²⁴Na in Elliott's model with pairing: Casimir bounds

²⁴Na is modelled as three protons and five neutrons in the sd shell, a finite basis of six oscillator orbitals, outside ¹⁶O. In MeV,
H = −0.05 Q·Q − 0.4 P,
where Q = Σ √(16π/5) r²Y₂ is Elliott's quadrupole operator within the shell (oscillator length 1), and P is isovector pairing, which has the eigenvalue 6 on one fully coherent L = S = 0 pair. Bound the ground-state energy E.

After allowing for any numerical error, bounds are rounded outwards (lower ones down, upper ones up). Gaps come from the printed numbers.

E is at least the sum of the terms' separate minima, which group theory bounds. Q·Q = 4C − 3L(L + 1) ≤ 4C, with the SU(3) Casimir C = λ² + μ² + λμ + 3λ + 3μ. The orbital symmetry is a Young diagram of 8 boxes, with at most four columns (for the four spin–isospin states), the first two holding at least 5. Its greatest C comes from giving its rows to orbitals (n_z, n_x, n_y) in an extreme order, with λ = Σ(n_z − n_x) and μ = Σ(n_x − n_y). For [4 3 1],
4·(2,0,0) + 3·(1,1,0) + (1,0,1) = (12, 3, 1), so (λ, μ) = (9, 2) and C = 136.
Another order gives 4·(2,0,0) + 3·(1,1,0) + (0,2,0) = (11, 5, 0), so (λ, μ) = (6, 5) and C = 124.
The best eight of the twelve diagrams are:
diagram | quanta | (λ, μ) | C | −0.2 C
[4 3 1] | (12, 3, 1) | (9, 2) | 136 | −27.2
[4 2 2] | 4·(2,0,0) + 2·(1,1,0) + 2·(1,0,1) = (12, 2, 2) | (10, 0) | 130 | −26
[4 2 1 1] | 4·(2,0,0) + 2·(1,1,0) + (1,0,1) + (0,2,0) = (11, 4, 1) | (7, 3) | 109 | −21.8
[3 3 2] | 3·(2,0,0) + 3·(1,1,0) + 2·(1,0,1) = (11, 3, 2) | (8, 1) | 100 | −20
[3 3 1 1] | 3·(2,0,0) + 3·(1,1,0) + (1,0,1) + (0,2,0) = (10, 5, 1) | (5, 4) | 88 | −17.6
[4 1 1 1 1] | 4·(2,0,0) + (1,1,0) + (1,0,1) + (0,2,0) + (0,1,1) = (10, 4, 2) | (6, 2) | 76 | −15.2
[3 2 2 1] | 3·(2,0,0) + 2·(1,1,0) + 2·(1,0,1) + (0,2,0) = (10, 4, 2) | (6, 2) | 76 | −15.2
[3 2 1 1 1] | 3·(2,0,0) + 2·(1,1,0) + (1,0,1) + (0,2,0) + (0,1,1) = (9, 5, 2) | (4, 3) | 58 | −11.6

The SO(5) quasi-spin Casimir gives P = (8 − v)(22 − v)/8 + [t(t + 1) − T(T + 1)]/2, when v nucleons of isospin t are unpaired. For T ≥ 1, its greatest values are 19 at (v, t, T) = (0, 0, 2), 15 at (2, 1, 1), 14 at (2, 0, 1), 13 at (2, 1, 2) and 12 at (0, 0, 4). Together, E ≥ −27.2 − 0.4·19 = −34.8 MeV.

The density-matrix conditions DQG (⟨O†O⟩ ≥ 0 for O quadratic in the nucleon operators) and T1, T2 (⟨O†O + OO†⟩ ≥ 0 for cubic O), averaged over isospin with ⟨T²⟩ ≥ 2, treat the terms together. The caps Q·Q ≤ 544 and P ≤ 19 can be added to them. Gaps to the best upper bound are shares of the quadrupole energy's cap, 27.2 MeV, and the relaxations' means are uncertified.
method | bound | gap | ⟨Q·Q⟩ | ⟨P⟩ | time
separate minima | ≥ −34.80 | 19% | – | – | –
DQG | ≥ −42.98 | 49% | 696.76 | 20.35 | 80 ms
DQG, caps | ≥ −34.80 | 19% | 544.00 | 19.00 | 80 ms
DQG, T1, T2 | ≥ −35.54 | 22% | 605.93 | 13.09 | 0.7 s
DQG, T1, T2, caps | ≥ −34.15 | 17% | 544.00 | 17.35 | 0.6 s
Hartree–Fock | ≤ −25.77 | – | 479.56 | 4.49 | 0.1 s
diagonalization | ≤ −29.55 | – | 533.03 | 7.25 | 1 s

The DQG optimum exceeds Q·Q's cap by 152.76 and P's cap by 1.35. Adding one cap alone raises its bound to −35.61 for Q·Q and −42.76 for P. With T1 and T2, the optimum exceeds Q·Q's cap by 61.93. Bounding only the mean of T² admits states of lower isospin, for which these caps needn't hold. In the best trial state, the terms fall short of their caps by 0.05·(544 − 533.03) ≈ 0.55 MeV (Q·Q) and 0.4·(19 − 7.25) ≈ 4.70 MeV (P). In all, −34.15 ≤ E ≤ −29.55 MeV, with the lower bound from the row for DQG, T1, T2 and caps, whose own certificate isn't printed. Since no other term can pass its cap, the ground state has ⟨Q·Q⟩ ≥ (29.55 − 0.4·19)/0.05 ≥ 439.